Metropolis dynamics of an Ising chain with second-neighbour coupling

Each site of an infinite chain has a spin + or −. A configuration's weight has a factor 1/3 for each pair of equal neighbours, 1/3 for each equal pair at distance 2 and 2 for each + spin. Each site flips at the rate min(1, new weight/old weight). Bound the generator's gap Δ in equilibrium.

All bounds are rounded outwards (lower ones down, upper ones up), and the certificate's g − Σa is rounded down. The percentage width comes from the printed bounds, as does the percentage after “at least”, which is rounded down.

Minus the generator is H = Σhᵢ, where hᵢ flips site i (the dot), and is a projector times the sum g of its two rates:
context | + → − | − → + | g
++·++ | 1 | 2/81 | 83/81
++·+− ++·−+ +−·++ −+·++ | 1 | 2/9 | 11/9
++·−− +−·+− +−·−+ −+·+− −+·−+ −−·++ | 1/2 | 1 | 3/2
+−·−− −+·−− −−·+− −−·−+ | 1/18 | 1 | 19/18
−−·−− | 1/162 | 1 | 163/162

Path coupling gives Δ ≥ κ if a one-site difference between two copies always heals faster, by κ, than it spreads. It spreads to a neighbour at the difference of that neighbour's two flip rates. The worst contexts, one for each net rate:
context | healing rate | spreading rates at offsets −2,−1,1,2 | net
+++−·−++− | 3/2 | 1/2, 7/9, 7/9, 4/9 | −1
+++−·−+++ | 3/2 | 1/2, 7/9, 7/9, 1/2 | −19/18
++−+·−−++ | 19/18 | 16/81, 4/9, 7/9, 7/9 | −185/162
++−−·+−−+ | 19/18 | 7/9, 7/9, 4/81, 7/9 | −215/162
++−−·+−+− | 19/18 | 7/9, 7/9, 4/9, 7/9 | −31/18
So it fails.

On 2 free sites (in parentheses) between fixed ones, the slowest blocks of H are
++(++,+−,−+,−−)+− (and 1 more with this spectrum): [[324,−162,−162,0], [−36,198,0,−162], [−4,0,85,−81], [0,−36,−162,198]]/162, eigenvalues 0, 0.936, 1.71, 2.33
++(++,+−,−+,−−)−+ (and 2 more with this spectrum): [[36,−18,−18,0], [−4,13,0,−9], [−4,0,13,−9], [0,−18,−18,36]]/18, eigenvalues 0, 13/18, 2, 49/18
++(++,+−,−+,−−)−− (and 3 more with this spectrum): [[27,−9,−18,0], [−18,27,0,−9], [−4,0,5,−1], [0,−18,−18,36]]/18, characteristic polynomial x(72x³ − 380x² + 602x − 275), eigenvalues 0, 0.798, 1.76, 2.72
+−(++,+−,−+,−−)−− (and 1 more with this spectrum): [[90,−9,−81,0], [−162,171,0,−9], [−162,0,163,−1], [0,−162,−162,324]]/162, eigenvalues 0, 1.01, 1.53, 2.07
−−(++,+−,−+,−−)−−: [[18,−9,−9,0], [−162,163,0,−1], [−162,0,163,−1], [0,−162,−162,324]]/162, characteristic polynomial x(162x − 163)(1458x² − 4545x + 3241), eigenvalues 0, 163/162, 1.10, 2.01

On 3 free sites, the slowest blocks of H are
+−(+++,++−,+−+,+−−,−++,−+−,−−+,−−−)−+ (and 2 more with this spectrum): [[405,−162,−81,0,−162,0,0,0], [−36,126,0,−9,0,−81,0,0], [−162,0,324,−81,0,0,−81,0], [0,−162,−162,333,0,0,0,−9], [−36,0,0,0,126,−81,−9,0], [0,−162,0,0,−162,325,0,−1], [0,0,−162,0,−162,0,333,−9], [0,0,0,−162,0,−162,−162,486]]/162, eigenvalues 0, (51 − √601)/36, 0.938, (51 + √601)/36, 2.22, …
+−(+++,++−,+−+,+−−,−++,−+−,−−+,−−−)−− (and 1 more with this spectrum): [[324,−81,−81,0,−162,0,0,0], [−162,252,0,−9,0,−81,0,0], [−162,0,252,−9,0,0,−81,0], [0,−162,−162,333,0,0,0,−9], [−36,0,0,0,54,−9,−9,0], [0,−162,0,0,−162,325,0,−1], [0,0,−162,0,−162,0,325,−1], [0,0,0,−162,0,−162,−162,486]]/162, eigenvalues 0, 0.743, 1.04, 1.99, 2.03, …

A short certificate, checked exactly, is M = 0.5{h₁,h₂} + 0.5{h₂,h₃} + {h₁,h₃} + ΣᵢΣ_P aᵢ(P) g(P) Pᵢ ≥ 0, where h = Σg(P) P, with one projector P for each context:
context | g | a₁, a₂, a₃ | g − Σa
++·++ | 83/81 | 0.4, 0, 0.51 | 0.114
++·+− | 11/9 | 0.2, 0.25, 0.66 | 0.112
++·−+ | 11/9 | 0.3, 0.08, 0.73 | 0.112
++·−− | 3/2 | 0.9, 0.05, 0.44 | 0.11
+−·++ | 11/9 | 0.75, 0.08, 0.28 | 0.112
+−·+− | 3/2 | 0.67, 0.24, 0.48 | 0.11
+−·−+ | 3/2 | 0.58, 0.23, 0.58 | 0.11
+−·−− | 19/18 | 0.35, 0.35, 0.24 | 0.115
−+·++ | 11/9 | 0.65, 0.25, 0.21 | 0.112
−+·+− | 3/2 | 0.62, 0.16, 0.61 | 0.11
−+·−+ | 3/2 | 0.48, 0.24, 0.67 | 0.11
−+·−− | 19/18 | 0.76, 0.02, 0.16 | 0.115
−−·++ | 3/2 | 0.45, 0.05, 0.89 | 0.11
−−·+− | 19/18 | 0.16, 0.02, 0.76 | 0.115
−−·−+ | 19/18 | 0.2, 0.4, 0.34 | 0.115
−−·−− | 163/162 | 1, −1, 0.89 | 0.116
The anticommutators have total weight 1 at each distance up to 2, as in H², and farther terms commute and have products ≥ 0. So the translates of M add up to at most H² − 0.11H, and Δ ≥ 0.11.

The transfer matrix on ++, +−, −+, −− is [[2,9,0,0], [0,0,6,3], [6,3,0,0], [0,0,18,1]]/9. From 729x⁴ − 243x³ − 144x² − 432x − 256 = 0 its top eigenvalue is 1.164, with left vector (1, 1.264, 1.412, 0.4003) and right (1, 0.9414, 0.8426, 1.601). Unrounded, these give P(+++) = 0.0475, P(++−) = 0.2012, P(+−+) = 0.1518, P(+−−) = 0.1442, P(−++) = 0.2012, P(−+−) = 0.0947, P(−−+) = 0.1442, P(−−−) = 0.0152.

Upper bounds. A test function Σₓe^(ikx)uₓ gives Δ ≤ f/S, its Dirichlet form over its variance, per site. Below, [w] is 1 where the string w occurs and 0 elsewhere. For u = spin at k = π/2, f sums probability × rate × |change|² over one direction of each move that contributes: ++(−→+)++ 0.07016 × 2/81 × 4; ++(−→+)+− 0.03302 × 2/9 × 4; ++(−→+)−+ 0.08868 × 2/9 × 4; ++(−→+)−− 0.009361 × 1 × 4; −+(−→+)++ 0.03302 × 2/9 × 4; −+(−→+)+− 0.01554 × 1 × 4; −+(−→+)− 0.04615 × 1 × 4; −(−→+)− 0.01522 × 1 × 4; +−(−→+)++ 0.08868 × 2/9 × 4; +−(−→+)+− 0.04174 × 1 × 4; −−(−→+)+ 0.01377 × 1 × 4. S is the Fourier sum of the covariances at all distances, and both come from unrounded values. The best few distinct bounds from each length of string, with k the best multiple of π/2 or π/3 for each u:
u | mean | covariance at distance 0, 1, … | k | S | f | Δ ≤
spin | 0.0893 | 0.992, −0.192, −0.390 | π/2 | 1.979 | 0.7904 | 0.400
[++] | 0.249 | 0.187, −0.0144, −0.0528 | π/2 | 0.3542 | 0.2143 | 0.606
[+−] | 0.296 | 0.208, −0.0876, −0.0390 | 2π/3 | 0.4063 | 0.2728 | 0.672
[++−] | 0.201 | 0.161, −0.0405, −0.0405 | π/2 | 0.280 | 0.197 | 0.704
[+−+] | 0.152 | 0.129, −0.0230, 0.00188 | 2π/3 | 0.2155 | 0.1699 | 0.789
[−++−] | 0.163 | 0.136, −0.0265, −0.0265, 0.0194 | 2π/3 | 0.216 | 0.156 | 0.723
Optimizing u on 3, 4, 5, 7, 9 sites (4, 8, 16, 64, 256 parameters, 0.5 s) gives Δ ≤ 0.303, 0.299, 0.296, 0.296, 0.295 at k = 7π/12.

Lower bounds. Let εₘ be the least nonzero level of m consecutive terms with the worst fixed boundary. Terms more than 2 apart commute, so their products are ≥ 0, and ‖h‖ ≤ 3/2. Squaring the block and adding its translates, as Knabe did, then gives Δ ≥ (mεₘ − 2² × 3/2)/(m − 2), which no length below makes positive. More flexibly, a semidefinite program makes Σᵢⱼhᵢhⱼ/(m − |i − j|) − γΣhᵢ/m + Y⊗1 − 1⊗Y ≥ 0 on the block, where Y acts on the excited states of m − 1 terms, within each class of strings that they connect. Over all translates Y cancels and only distant products are missing, so H² ≥ γH and Δ ≥ γ.
m | largest matrix | εₘ ≥ | that boundary | unknowns in Y | γ | seconds
3 | 8 | 0.7356 | +−…−+ | 96 | 0.148 | 0.08
4 | 16 | 0.4958 | +−…−+ | 448 | 0.242 | 0.1
5 | 32 | 0.5179 | ++…−+ | 1920 | 0.270 | 2
6 | 64 | 0.4266 | +−…+− | 7936 | 0.281 | 78
7 | 128 | 0.4314 | ++…+− | – | not run | 0.1
8 | 256 | 0.3783 | +−…−+ | – | not run | 0.6

What mattered at m = 5. Each version of that inequality is limited by a worst block state (uncertified), whose products at distance 0, 1, … add up to about the best γ, in units of its energy. With Y = 0 it has 20, 10, 40, 10, 20% of its energy on successive terms (averaged over degenerate states), whereas Y forces equal shares.
version | % of its energy in the leading contexts | products by distance | γ
Y = 0 | ++·−+: 16, +−·++: 16, +−·+−: 13, −+·−+: 13, the rest: 42 | 1.3552, −0.1811, −1.1238, 0.0086, 0.0059 | 0.0647
no products beyond distance 2 | +−·+−: 15, −+·−+: 15, ++·−+: 11, +−·++: 11, the rest: 48 | 1.374, −0.263, −0.885 | 0.225
full | +−·+−: 16.1, −+·−+: 16.1, ++·−+: 10.3, +−·++: 10.3, the rest: 47.2 | 1.383, −0.256, −0.875, 0.014, 0.006 | 0.270

So 0.281 ≤ Δ ≤ 0.295, a width of 4.7% of the upper bound. The level ε₈ exceeds Δ by at least 28%.